# Completing a square for each off-diagonal term: 4 electrons in 4 orbitals of Cr(CH₂)₂

Cr(CH₂)₂, linear at the metal. It lies in the yz plane. Bond lengths in Å: Cr–C2, Cr–C5 1.84. We keep 4 electrons in 4 localized ROHF/def2-SVP orbitals of the triplet, and freeze the other 36. Filled in the mean field: 1 = πx(C2–Cr–C5). Half filled: 2 = dxy(Cr), 3 = dx²−y²(Cr). Empty: 4 = πx*(Cr–C2). Only the repulsion integrals that round to at least 20 millihartree in size are kept, and the mean field of the others is included in h.

H = Σ h_pq E_pq + ½ Σ (pq|rs) (E_pq E_rs − δ_qr E_ps), where E_pq = a†_p↑ a_q↑ + a†_p↓ a_q↓. It is defined by these rounded integrals, in units of 10 millihartree, with h_pq = h_qp and (pq|rs) = (qp|rs) = (rs|pq). Any others are zero.
h11 = −139, h22 = −200, h33 = −200, h44 = −127, h14 = −32
(11|11) = 34, (11|22) = 40, (11|33) = 40, (11|44) = 35, (22|22) = 79, (22|33) = 75, (22|44) = 41, (33|33) = 78, (33|44) = 41, (44|44) = 48
(14|14) = 12, (23|23) = 2
(11|14) = 3, (22|14) = 14, (33|14) = 14, (44|14) = −5

Proved bounds are rounded outwards, the gaps between them come from the printed numbers, and a number after “at most” is rounded up. Means, estimates and other approximate numbers below are rounded one at a time, so a list of them can miss its exact total in the last digit, and one that shows as zero may just be small. The bounds and gains that are used to compare choices come from unrounded coefficients, so a proof with rounded ones can differ from them. Choices that are combined are tuned again together, so their gains do not simply add.

The aim is to bound the lowest energy E with three up and one down electron from below, by using the Cauchy–Schwarz inequality to trade every term that moves electrons for terms that only count them.

## A trial state

H is small enough to diagonalize numerically, so we use the ground state and its energy to choose a short trial state, allowing up to nine configurations and 30 determinants in all. For an upper bound, mix these configurations, where |2↑↑0⟩ means a†_1↑ a†_1↓ a†_2↑ a†_3↑ acting on the vacuum, and so on:
φ1 = |2↑↑0⟩
φ2 = |0↑↑2⟩
φ3 = |↑↑↑↓⟩ − |↓↑↑↑⟩
The determinant |2↑↑0⟩ has the energy −2·139 − 200 − 200 + 34 + 2·40 + 2·40 + 75 − 2 = −411. By the Slater–Condon rules, the lower triangle of ⟨φi|H + 411|φj⟩ is
φ1: 0
φ2: 12, 42
φ3: −2, −18, 54
Take ψ = 20 φ1 − 6 φ2 − φ3. Then ⟨ψ|H + 411|ψ⟩ = −1450 and ⟨ψ|ψ⟩ = 438, so E ≤ −411 − 1450/438 ≤ −414.31.

## The terms to pay for

Write a1 = a_1↑ and b1 = a_1↓, x1 = a1†a1 and y1 = b1†b1 for their occupations, x1′ = 1 − x1, and so on. Let D be the part of H that is diagonal in these occupations. Measured from −411, D has the values
|2↑↑0⟩ 0, |↑↓↑↑⟩ 5, |↑↑↓↑⟩ 5, |↑02↑⟩ 8, |↑20↑⟩ 9, |↓↑↑↑⟩ 15, |↑↑↑↓⟩ 15, |↑↑20⟩ 18, |↑2↑0⟩ 19, |2↑0↑⟩ 19, |20↑↑⟩ 19, |0↑2↑⟩ 33, |02↑↑⟩ 34, |0↑↑2⟩ 42, |↑↑02⟩ 46, |↑0↑2⟩ 46

The amplitude of a single hop can depend on the other occupations. Wherever the hop can act, we can rewrite it by using x + x′ = 1 and the fixed numbers of electrons: the x′ add up to 1 and the y add up to 1. We choose the form whose pieces will be cheapest, which usually means factors that are rarely 1 in ψ:
a4†a1: −32 + 3 y1 + 14 x2 + 14 y2 + 14 x3 + 14 y3 − 5 y4 becomes −y1 + 10 y2 + 10 y3 − 9 y4
b4†b1: −32 + 3 x1 + 14 x2 + 14 y2 + 14 x3 + 14 y3 − 5 x4 becomes −9 x1′ − 20 x2′ − 20 x3′ − x4′

The rest of H is then Σ t (X + X†), with these terms.

| term | X | t | 2t ⟨X⟩ in ψ |
| --- | --- | --- | --- |
| 1 | a1†b4†b1a4 | 12 | 0.05 |
| 2 | a2†b3†b2a3 | 2 | 0.00 |
| 3 | a3†b3†b2a2 | 2 | 0.00 |
| 4 | a4†b4†b1a1 | 12 | −6.58 |
| 5 | y1a4†a1 | −1 | 0.09 |
| 6 | y2a4†a1 | 10 | 0.00 |
| 7 | y3a4†a1 | 10 | 0.00 |
| 8 | y4a4†a1 | −9 | −0.25 |
| 9 | x1′b4†b1 | −9 | −0.25 |
| 10 | x2′b4†b1 | −20 | 0.00 |
| 11 | x3′b4†b1 | −20 | 0.00 |
| 12 | x4′b4†b1 | −1 | 0.09 |

## Choosing how to factor each term

If X = ±A†B, and α and β are positive with αβ ≥ t², then
α A†A + β B†B + t (X + X†) = (αA ± tB)†(αA ± tB)/α + (β − t²/α) B†B ≥ 0.
So the term can be traded for −α A†A − β B†B, which is diagonal. In a state where these two have the means p and q, the best ratio is α/β = q/p, and the trade costs 2|t| √(pq). We want the factoring with the smallest pq, among those with at most two fermion operators in each factor. To estimate p and q, use ψ, adding 0.001 to the probability of every determinant, without normalizing again, so that none is free.

Term 1, a1†b4†b1a4:
(b4a1)†(b1a4): ⟨x1y4⟩ ≈ 0.0053 and ⟨x4y1⟩ ≈ 0.0053, which costs about 0.13
−(b1†a1)†(b4†a4): ⟨x1y1′⟩ ≈ 0.0113 and ⟨x4y4′⟩ ≈ 0.0113, which costs about 0.27
(a4†a1)†(b4†b1): ⟨x1x4′⟩ ≈ 0.9195 and ⟨y1y4′⟩ ≈ 0.9195, which costs about 22.07
(b1†b4)†(a1†a4): ⟨y1′y4⟩ ≈ 0.0885 and ⟨x1′x4⟩ ≈ 0.0885, which costs about 2.12
−(a4†b4)†(a1†b1): ⟨x4′y4⟩ ≈ 0.0033 and ⟨x1′y1⟩ ≈ 0.0033, which costs about 0.08
(a4†b1†)†(a1†b4†): ⟨x4′y1′⟩ ≈ 0.0053 and ⟨x1′y4′⟩ ≈ 0.0053, which costs about 0.13
Take −(a4†b4)†(a1†b1).

Term 4, a4†b4†b1a1:
(b4a4)†(b1a1): ⟨x4y4⟩ ≈ 0.0852 and ⟨x1y1⟩ ≈ 0.9162, which costs about 6.71
−(b1†a4)†(b4†a1): ⟨x4y1′⟩ ≈ 0.0912 and ⟨x1y4′⟩ ≈ 0.9222, which costs about 6.96
(a1†a4)†(b4†b1): ⟨x1′x4⟩ ≈ 0.0885 and ⟨y1y4′⟩ ≈ 0.9195, which costs about 6.85
(b1†b4)†(a4†a1): ⟨y1′y4⟩ ≈ 0.0885 and ⟨x1x4′⟩ ≈ 0.9195, which costs about 6.85
−(a1†b4)†(a4†b1): ⟨x1′y4⟩ ≈ 0.0832 and ⟨x4′y1⟩ ≈ 0.9142, which costs about 6.62
(a1†b1†)†(a4†b4†): ⟨x1′y1′⟩ ≈ 0.0852 and ⟨x4′y4′⟩ ≈ 0.9162, which costs about 6.71
Take −(a1†b4)†(a4†b1).

Term 8, y4a4†a1:
(b4a4)†(b4a1): ⟨x4y4⟩ ≈ 0.0852 and ⟨x1y4⟩ ≈ 0.0053, which costs about 0.38
−(a1†b4)†(a4†b4): ⟨x1′y4⟩ ≈ 0.0832 and ⟨x4′y4⟩ ≈ 0.0033, which costs about 0.30
(y4)†(a4†a1): ⟨y4⟩ ≈ 0.0885 and ⟨x1x4′⟩ ≈ 0.9195, which costs about 5.13
(a1†a4)†(y4): ⟨x1′x4⟩ ≈ 0.0885 and ⟨y4⟩ ≈ 0.0885, which costs about 1.59
Take −(a1†b4)†(a4†b4).

Term 10, x2′b4†b1:
(a2†b4)†(a2†b1): ⟨x2′y4⟩ ≈ 0.001 and ⟨x2′y1⟩ ≈ 0.001, which costs about 0.04
−(a2†b1†)†(a2†b4†): ⟨x2′y1′⟩ ≈ 0.003 and ⟨x2′y4′⟩ ≈ 0.003, which costs about 0.12
(x2′)†(b4†b1): ⟨x2′⟩ ≈ 0.004 and ⟨y1y4′⟩ ≈ 0.920, which costs about 2.43
(b1†b4)†(x2′): ⟨y1′y4⟩ ≈ 0.088 and ⟨x2′⟩ ≈ 0.004, which costs about 0.75
Take (a2†b4)†(a2†b1).

## Balancing the squares

Factor the other terms by the same rule. The bound will be the lowest value of what is left of D, so no determinant may be lowered too far. Each proof is tuned with a small margin for rounding and a slight preference for small α and β, which can lower its bound a little. With the ratios that suit ψ, |↓↑↑↑⟩ would be left at about −59.0. Shifting the ratios numerically, to make the lowest value as high as possible, gives these.

| term | t | X | α A†A | β B†B | slack in ψ |
| --- | --- | --- | --- | --- | --- |
| 1 | 12 | −(a4†b4)†(a1†b1) | 12 x4′y4 | 12 x1′y1 | 0.11 |
| 2 | 2 | −(a3†b3)†(a2†b2) | 2 x3′y3 | 2 x2′y2 | 0.00 |
| 3 | 2 | −(a2†b3)†(a3†b2) | 2 x2′y3 | 2 x3′y2 | 0.00 |
| 4 | 12 | −(a1†b4)†(a4†b1) | 26.8 x1′y4 | 5.38 x4′y1 | 0.54 |
| 5 | −1 | −(a1†b1)†(a4†b1) | 1.8 x1′y1 | 0.56 x4′y1 | 0.61 |
| 6 | 10 | −(a1†b2)†(a4†b2) | 10 x1′y2 | 10 x4′y2 | 0.00 |
| 7 | 10 | −(a1†b3)†(a4†b3) | 10 x1′y3 | 10 x4′y3 | 0.00 |
| 8 | −9 | −(a1†b4)†(a4†b4) | 10.7 x1′y4 | 7.58 x4′y4 | 0.65 |
| 9 | −9 | (a1†b4)†(a1†b1) | 10.7 x1′y4 | 7.58 x1′y1 | 0.65 |
| 10 | −20 | (a2†b4)†(a2†b1) | 20 x2′y4 | 20 x2′y1 | 0.00 |
| 11 | −20 | (a3†b4)†(a3†b1) | 20 x3′y4 | 20 x3′y1 | 0.00 |
| 12 | −1 | (a4†b4)†(a4†b1) | 1.8 x4′y4 | 0.56 x4′y1 | 0.61 |

What is left of D is
|2↑↑0⟩ −6.5, |↑↓↑↑⟩ 3, |↑↑↓↑⟩ 3, |↑02↑⟩ 6, |↑20↑⟩ 7, |↓↑↑↑⟩ −6.38, |↑↑↑↓⟩ −6.38, |↑↑20⟩ 8, |↑2↑0⟩ 9, |2↑0↑⟩ −1, |20↑↑⟩ −1, |0↑2↑⟩ 23, |02↑↑⟩ 24, |0↑↑2⟩ −6.2, |↑↑02⟩ 26, |↑0↑2⟩ 26
Its lowest value gives E ≥ −411 − 6.5 = −417.5. That is at most 3.19 below the upper bound. The slacks in the table account for 3.17, and determinants that are left above the lowest for 0.03. Rounding accounts for the remaining −0.01.

## Looking for better squares

No ratios can do much better with these squares, because they can't rule out a mixture of determinants with about these probabilities, in which the terms lower the energy by as much as the squares allow:
|2↑↑0⟩ 0.566, |↓↑↑↑⟩ 0.161, |↑↑↑↓⟩ 0.161, |0↑↑2⟩ 0.113
These are rounded, and any under 0.000001 are left out, so they may not add up to exactly 1.

A new square can help only if it rules that mixture out.
- Another factoring can help only if its pq is smaller for the mixture.
- Putting 1 = a†a + aa† between A† and B, for any spin orbital, gives factors with one more fermion operator, which lower fewer determinants.
- A square of two products lets its term lower the energy, whatever its sign in ψ. If the term doesn't really lower the energy, add a third product that cancels the other two on ψ. Its cross terms change other terms' coefficients.

For each term, we scan all the other factorings, and all the ways to insert 1 just once in its present factoring, to find which cost least for the mixture. We also scan the terms' factors for a third product that cancels well. The candidates are the most promising few of each kind, judged by their costs and by the terms' signs in ψ.

With the best unrounded ratios, the squares so far give about −417.41. Here are the candidates that the scan picks, with costs from the unrounded probabilities, and each with the rise from that when all the ratios are balanced again (computed, not proved).
1. Factor some of term 1 as (b4a1)†(b1a4). Its cost for the mixture goes from 3.85 to 3.85. Rise: 0.00.
2. Square a4†b4 − a1†b1 + 0.33 a1†b4 for term 1. That term's full cost for the mixture is 3.85, and it contributes 0.05 in ψ. Rise: 1.62.
3. Factor some of term 2 as (b3a2)†(b2a3). Its cost for the mixture goes from 0.00 to 0.00. Rise: 0.00.
4. Square a1†b4 + a4†b4 − 0.25 a4†b1 for term 8. That term's full cost for the mixture is 2.42, and it contributes −0.25 in ψ. Rise: 0.93.
5. Square a1†b4 − a1†b1 − 0.25 a4†b1 for term 9. That term's full cost for the mixture is 2.42, and it contributes −0.25 in ψ. Rise: 0.93.
We add them in turn, largest rise first, and keep up to four that each gain more than 0.03 plus 6% of the gap to the upper bound, both alone and on top of those already kept. If together they close less than 15% of that gap, we keep none.
Take candidates 2, 4 and 5, for a bound of about −414.35.

We scan again, and try two candidates, but none raises the bound by as much as 0.01 (computed, not proved).

## The improved proof

With |A|² = A†A, subtract
12|a4†b4 − a1†b1 + 0.33 a1†b4|², which takes 12 x4′y4 + 12 x1′y1 + 1.3068 x1′y4 from D
4|a1†b4 + a4†b4 − 0.25 a4†b1|², which takes 4 x1′y4 + 4 x4′y4 + 0.25 x4′y1 from D
4|a1†b4 − a1†b1 − 0.25 a4†b1|², which takes 4 x1′y4 + 4 x1′y1 + 0.25 x4′y1 from D
That leaves t = 0 for term 1, t = 10 for term 4, t = 0 for term 5, t = −1.04 for term 8, t = −1.04 for term 9 and t = 0 for term 12.

| term | t | X | α A†A | β B†B | slack in ψ |
| --- | --- | --- | --- | --- | --- |
| 2 | 2 | −(a3†b3)†(a2†b2) | 2 x3′y3 | 2 x2′y2 | 0.00 |
| 3 | 2 | −(a2†b3)†(a3†b2) | 2 x2′y3 | 2 x3′y2 | 0.00 |
| 4 | 10 | −(a1†b4)†(a4†b1) | 34.9 x1′y4 | 2.87 x4′y1 | 0.01 |
| 6 | 10 | −(a1†b2)†(a4†b2) | 10 x1′y2 | 10 x4′y2 | 0.00 |
| 7 | 10 | −(a1†b3)†(a4†b3) | 10 x1′y3 | 10 x4′y3 | 0.00 |
| 8 | −1.04 | −(a1†b4)†(a4†b4) | 0.48 x1′y4 | 2.3 x4′y4 | 0.02 |
| 9 | −1.04 | (a1†b4)†(a1†b1) | 0.48 x1′y4 | 2.3 x1′y1 | 0.02 |
| 10 | −20 | (a2†b4)†(a2†b1) | 20 x2′y4 | 20 x2′y1 | 0.00 |
| 11 | −20 | (a3†b4)†(a3†b1) | 20 x3′y4 | 20 x3′y1 | 0.00 |

What is left of D is
|2↑↑0⟩ −3.37, |↑↓↑↑⟩ 3, |↑↑↓↑⟩ 3, |↑02↑⟩ 6, |↑20↑⟩ 7, |↓↑↑↑⟩ −3.3, |↑↑↑↓⟩ −3.3, |↑↑20⟩ 8, |↑2↑0⟩ 9, |2↑0↑⟩ −1, |20↑↑⟩ −1, |0↑2↑⟩ 23, |02↑↑⟩ 24, |0↑↑2⟩ −3.1668, |↑↑02⟩ 26, |↑0↑2⟩ 26
Its lowest value gives E ≥ −411 − 3.37 = −414.37. That is at most 0.06 below the upper bound. The slacks in the table account for 0.05, the squares of three products for 0.00, and determinants that are left above the lowest for 0.02. Rounding accounts for the remaining −0.01.

## Result

So −414.37 ≤ E ≤ −414.31 is proved for this Hamiltonian. The window is 0.06 wide (about 0.60 millihartree), against the 3.31 by which the upper bound lies below the lowest determinant. Diagonalizing in floating point gives E ≈ −414.32, which isn't part of the proof.